Handy–Bessis bounds for the potential 4/r⁶ − 10/r (two dimensions, ℓ = 1)

A particle in two dimensions has H = ½p² + V(r), with V = 4/r⁶ − 10/r and ħ = m = 1. Its angular momentum is ℓ = 1. The continuous spectrum starts at 0. Bound the lowest level of this sector, E₀.

Bounds, including derived ones, are rounded outwards (lower ones down, upper ones up). Widths and widening factors come from the printed numbers.

The reduced radial function u obeys −0.5u″ + Uu = Eu, with U = 4r⁻⁶ + 0.375r⁻² − 10r⁻¹, and vanishes at the origin faster than any power. The lowest state has no node, so μₜ = ∫rᵗu dr are the moments of a positive measure. For a test function h, (H − E)h = R with
  R = −0.5h″ + (−10r⁻¹ + 0.375r⁻² + 4r⁻⁶ − E)h.
At E = E₀, ∫Ru dr = 0. Taking h = rᵗ for any integer t gives
  −Eμₜ − 10μₜ₋₁ − 0.125(2t + 1)(2t − 3)μₜ₋₂ + 4μₜ₋₆ = 0
With μ₀ = 1, in terms of E, μ₁, μ₋₁, μ₋₂, μ₋₃ and μ₋₄,
  μ₋₆ = (8E + 80μ₋₁ − 3μ₋₂)/32
  μ₋₇ = (8Eμ₋₁ + 80μ₋₂ + 5μ₋₃)/32
  μ₋₅ = (80 + 8Eμ₁ − 3μ₋₁)/32
  μ₋₈ = (8Eμ₋₂ + 80μ₋₃ + 21μ₋₄)/32

Their Hankel matrix must be positive, also when weighted by r. Where that fails, some h has R > 0, which the integral above forbids at E₀. At E = −5,
  h = r⁵ − 16r⁴ + 101r³ − 313r² + 482r − 325.5 + 80r⁻¹
  h″ = 20r³ − 192r² + 606r − 626 + 160r⁻³
  R = 5r⁵ − 90r⁴ + 655.375r³ − 2485r² + 5274.875r − 6251.875 + 3839.75r⁻¹ − 986.0625r⁻² + 354r⁻³ − 1252r⁻⁴ + 1928r⁻⁵ − 1302r⁻⁶ + 320r⁻⁷
R is positive for r > 0, with minimum 0.42 at r ≈ 1.37. As h > 0 too, the local energy E + R/h exceeds E, and E₀ > −5 (Barta).
At E = −4.44,
  h = r⁶ − 23r⁵ + 220r⁴ − 1120r³ + 3237r² − 5252r + 4496.3 − 1908.5r⁻¹ + 320r⁻²
  h″ = 30r⁴ − 460r³ + 2640r² − 6720r + 6474 − 3817r⁻³ + 1920r⁻⁴
  R = 4.44r⁶ − 112.12r⁵ + 1192.175r⁴ − 6951.425r³ + 24334.78r² − 52748.88r + 70464.447 − 55498.24r⁻¹ + 23071.9125r⁻² − 6487.1875r⁻³ + 12108r⁻⁴ − 21008r⁻⁵ + 17985.2r⁻⁶ − 7634r⁻⁷ + 1280r⁻⁸
R is positive for r > 0, with minimum 0.090 at r ≈ 1.98. Here h changes sign at r ≈ 0.659 and 3.47. Kept only where h < 0, so that hR < 0, the test function is a trial state of energy below E, so E₀ < −4.44.
The table has the best bounds found as more moments are used, each with an exactly checked h. Diagonalization guides the search for E. The interval's width is relative to the first excitation energy in this sector, E₁ − E₀ ≈ 1.94.

moments | matrix size | E₀ | width | seconds
r⁻⁴ to r² | 4 | ≥ −7.47 | — | 0.03
r⁻⁵ to r³ | 5 | ≥ −6.19 | — | 0.02
r⁻⁶ to r⁴ | 6 | ≥ −5.89 | — | 0.03
r⁻⁷ to r⁵ | 7 | [−4.93, −2.82] | 1.1 | 0.06
r⁻⁸ to r⁶ | 8 | [−4.93, −4.49] | 0.23 | 0.05
r⁻⁹ to r⁷ | 9 | [−4.647, −4.49] | 0.081 | 0.07
r⁻¹¹ to r⁹ | 11 | [−4.6195, −4.610] | 0.0049 | 0.1
r⁻¹³ to r¹¹ | 13 | [−4.61799, −4.61752] | 2.4×10⁻⁴ | 0.1
r⁻¹⁵ to r¹³ | 15 | [−4.617867, −4.61776] | 5.5×10⁻⁵ | 0.2
r⁻¹⁷ to r¹⁵ | 17 | [−4.6178406, −4.617831] | 4.9×10⁻⁶ | 0.2
r⁻²¹ to r¹⁹ | 21 | [−4.61783865, −4.61783849] | 8.2×10⁻⁸ | 0.5

With moments from r⁻¹¹ to r⁹: leaving out the matrix weighted by r widens the interval to [−4.68, −4.610], by a factor of 7.4.

Let E* be the lowest level for ℓ = 2. With test functions h,
  R = −0.5h″ + (−10r⁻¹ + 1.875r⁻² + 4r⁻⁶ − E)h
  −Eμₜ − 10μₜ₋₁ − 0.125(2t + 3)(2t − 5)μₜ₋₂ + 4μₜ₋₆ = 0
  μ₋₆ = (8E + 80μ₋₁ − 15μ₋₂)/32
  μ₋₇ = (8Eμ₋₁ + 80μ₋₂ − 7μ₋₃)/32
  μ₋₅ = (80 + 8Eμ₁ − 15μ₋₁)/32
At E = −4.4,
  h = r⁵ − 20r⁴ + 160r³ − 600r² + 1070r − 789 + 206r⁻¹
  h″ = 20r³ − 240r² + 960r − 1200 + 412r⁻³
  R = 4.4r⁵ − 98r⁴ + 895.875r³ − 4157.5r² + 10528r − 14696.6 + 10806.65r⁻¹ − 3619.375r⁻² + 820.25r⁻³ − 2400r⁻⁴ + 4280r⁻⁵ − 3156r⁻⁶ + 824r⁻⁷
R is positive for r > 0, with minimum 0.75 at r ≈ 1.42. Also h > 0, so E* > −4.4.
Moments from r⁻²¹ to r¹⁹ put E* in [−4.00919034, −4.00919014], and E* − E₀ in [0.60864815, 0.60864851].